Entropy of the five-colouring problem on the triangular lattice

The infinite triangular lattice has a site at each integer (x,y). Bonds join sites that differ by (1,0), (0,1) or (1,−1). Each site has one of the colours a, b, c, d, e, and δᵢⱼ is 1 for equal colours and 0 otherwise. The Boltzmann weight has a factor (1 − δᵢⱼ) for each bond. Z sums these weights on a box of N sites with free boundaries. Bound p = lim (ln Z)/N, the entropy per site.

Bounds are rounded outwards (lower ones down, upper ones up). Gaps and percentages come from the printed numbers.

Label sublattices by x − y mod 3, and give the states a, b, c, d, e independent probabilities (1/2, 1/2, 0, 0, 0) on sublattice 0; (0, 0, 1/2, 0, 1/2) on sublattice 1; (0, 0, 0, 1, 0) on sublattice 2, which breaks no exclusion. No state has an entropy above p, so p ≥ 0.4620.

Order the sites by y, then x, and write the weight as a product of one factor W per site, which depends on that site and on a few earlier ones, its shield. Summing over the last site turns its W into a number R(shield), and so on backwards, so each site multiplies Z by between min R and max R. Moving a positive factor from some sites in one W to their translates in another leaves p unchanged, and can make R more even. Site 0 is the origin, and its shield is the first k of 1, 2, … = (−1,0), (1,−1), (0,−1), (2,−1), (3,−1), (−2,0), (4,−1), (−3,0), (5,−1). Shield states are listed up to permuting the colours. States that break an exclusion within the shield cannot occur, and are left out.

With nothing moved, only the sites that interact with site 0 matter.
With the exclusion already obeyed on 1–3 and 2–3, W = (1 − δ₀₁)(1 − δ₀₂)(1 − δ₀₃), so R(aab) = 3, R(abc) = 2.
Hence 2 ≤ e^p ≤ 3, and 0.693 ≤ p ≤ 1.099.

At k = 4, move factors from 1,2 to 0,4.
With the exclusion already obeyed on 1–3, 2–3 and 2–4, W = (1 − δ₀₁)(1 − δ₀₂)(1 − δ₀₃) · (7/5)^(δ₀₄ − δ₁₂), so R(aabb) = 3×5/7 = 15/7, R(aabc) = 1 + 2×5/7 = 17/7, R(abca) = R(abcc) = 2, R(abcd) = 7/5 + 1 = 12/5.
Hence 2 ≤ e^p ≤ 17/7, and 0.693 ≤ p ≤ 0.888.

Next, arbitrary moved factors are optimized for each side separately, the lower one by a local search. The upper bound is then the Markov entropy decomposition, which replaces the entropy per site by that of a site given its shield. Gaps are relative to Δ ≈ 0.817, the midpoint of the best bounds.
k | shield states | p ≥ | p ≤ | gap/Δ | time
3 | 2 | 0.693 | 1.099 | 50% | 0.06 s
4 | 5 | 0.693 | 0.882 | 23% | 0.06 s
5 | 15 | 0.693 | 0.882 | 23% | 0.07 s
6 | 51 | 0.789 | 0.845 | 6.9% | 0.1 s
7 | 187 | 0.789 | 0.844 | 6.7% | 0.1 s
8 | 715 | 0.807 | 0.828 | 2.6% | 0.3 s
9 | 2,795 | 0.808 | 0.825 | 2.1% | 2 s

Adding (−2,0) at k = 6 divides the gap by 3.4, while adding (3,−1) at k = 5 doesn't change it to the digits shown. The Bethe approximation, 0.9400, lies 14% of Δ above the best upper bound. At k = 7, the upper bound is 1.099 with nothing moved, no better with one-site factors, 0.857 with pairs, 0.856 with triples and 0.844 with four-site factors, as with all factors.